Ising network of five spins with a staggered mode

With Pauli matrices X, Y, Z, and no cut-off on the quanta, whose energy is the unit,
H = h + a†a + gV(a + a†), g = 0.3,
h = X₁ + X₂ + X₃ + X₄ + X₅ − 0.5(Z₁Z₂ + Z₁Z₄ + Z₂Z₃ + Z₂Z₅ + Z₃Z₄ + Z₃Z₅ + Z₄Z₅),
V = Z₁ − Z₂ + Z₃ − Z₄ + Z₅.
Enclose the lowest energy E.

Bounds are rounded outwards (lower ones down, upper ones up). Gaps come from the printed numbers.

h has the lowest level −5.6191. With |A|² = A†A, dropping |a + gV|² leaves h − 0.09V² ≥ −5.909, where
V² = 5 − 2(Z₁Z₂ − Z₁Z₃ + Z₁Z₄ − Z₁Z₅ + Z₂Z₃ − Z₂Z₄ + Z₂Z₅ + Z₃Z₄ − Z₃Z₅ + Z₄Z₅).
The bound ignores the commutators
C = [h, V] = −2i(Y₁ − Y₂ + Y₃ − Y₄ + Y₅),
D = [V, C] = −4(X₁ + X₂ + X₃ + X₄ + X₅),
C†C = 20 − 8(Y₁Y₂ − Y₁Y₃ + Y₁Y₄ − Y₁Y₅ + Y₂Y₃ − Y₂Y₄ + Y₂Y₅ + Y₃Y₄ − Y₃Y₅ + Y₄Y₅).

Eigenstates have ⟨[H, Va]⟩ = ⟨(C − V)a − gV²⟩ = 0. Adding cg times this and its adjoint turns the square into |a + g(1 − c)V − gcC|², and leaves h − g²[(1 + c²)V² − c(1 − c)D + c²C†C]. Its lowest level, a lower bound on E for any c, is at least −5.793 at c = 0.1, −5.766 at 0.15, −5.759 at 0.2, −5.772 at 0.25 and −5.808 at 0.3 (near the best of eleven values tried, 10 ms in all). For c = 0.2 the operator is
h − 0.0936V² + 0.0144D − 0.0036C†C = −0.54 + 0.9424(X₁ + X₂ + X₃ + X₄ + X₅) + 0.0288(Y₁Y₂ − Y₁Y₃ + Y₁Y₄ − Y₁Y₅ + Y₂Y₃ − Y₂Y₄ + Y₂Y₅ + Y₃Y₄ − Y₃Y₅ + Y₄Y₅) − 0.3128(Z₁Z₂ + Z₁Z₄ + Z₂Z₃ + Z₂Z₅ + Z₃Z₄ + Z₄Z₅) − 0.1872(Z₁Z₃ + Z₁Z₅ + Z₂Z₄) − 0.6872Z₃Z₅.

The adiabatic bound works with the coordinate q = (a + a†)/2 instead. The zero-point energy of an oscillator of frequency κ gives a†a ≥ (1 − κ²)q² − (1 − κ)/2, and what is left can be minimized at each q. The lowest level of h + 0.6qV is concave in q, so it lies above its chords, and its slope is at most 3 in size. At q = 0, ±0.25, …, ±1.75 it is at least −5.62, −5.651, −5.74, −5.876, −6.053, −6.266, −6.516, −6.805. With κ = 0.65 the worst piece is −5.62 − 0.124q + 0.5775q² − 0.175, at q ≈ 0.107, so E ≥ −5.802. A finer and wider grid gives −5.757 at κ = 0.75, and a coherent state at q = 0 gives E ≤ −5.619.

Ritz gives −5.693 with 1 quantum, −5.7022 with 2 and −5.703534 with 4. From below, E ≥ x if every 32×32 pivot Fₙ = h + n − x − (n + 1)g²VFₙ₊₁⁻¹V is positive, where a completed square shows Fₙ ≥ n/2 for large n. With that and Ritz at 20 quanta, E is in [−5.7035536, −5.7035535] (60 ms). Relative to the shift from h's level (≈ 0.0845) the gaps are 243% (square), 66% (commutator) and 63% (adiabatic).

uncertified means | h | V² | D | C†C
lowest level at c = 0 | −5.58 | 3.65 | 17.33 | 22.69
at c = 0.2 | −5.60 | 3.37 | 16.89 | 23.81
Ritz state, with ⟨a†a⟩ ≈ 0.042 | −5.55 | 3.17 | 16.48 | 26.24

As g varies, with the lower bounds on the left:
g | square | commutator (c) | adiabatic (κ) | E | coherent state
0.075 | −5.636 | −5.627 (0.2) | −5.630 (0.98) | [−5.624, −5.623] | −5.619
0.15 | −5.686 | −5.651 (0.2) | −5.654 (0.94) | [−5.639, −5.638] | −5.619
0.225 | −5.773 | −5.694 (0.2) | −5.695 (0.85) | [−5.664, −5.663] | −5.619
0.3 | −5.909 | −5.759 (0.2) | −5.757 (0.75) | [−5.704, −5.703] | −5.619
0.45 | −6.429 | −6.026 (0.2) | −5.984 (0.4) | [−5.866, −5.865] | −5.628
0.6 | −8.099 | −7.790 (0.15) | −7.987 (0.05) | [−7.552, −7.551] | −7.492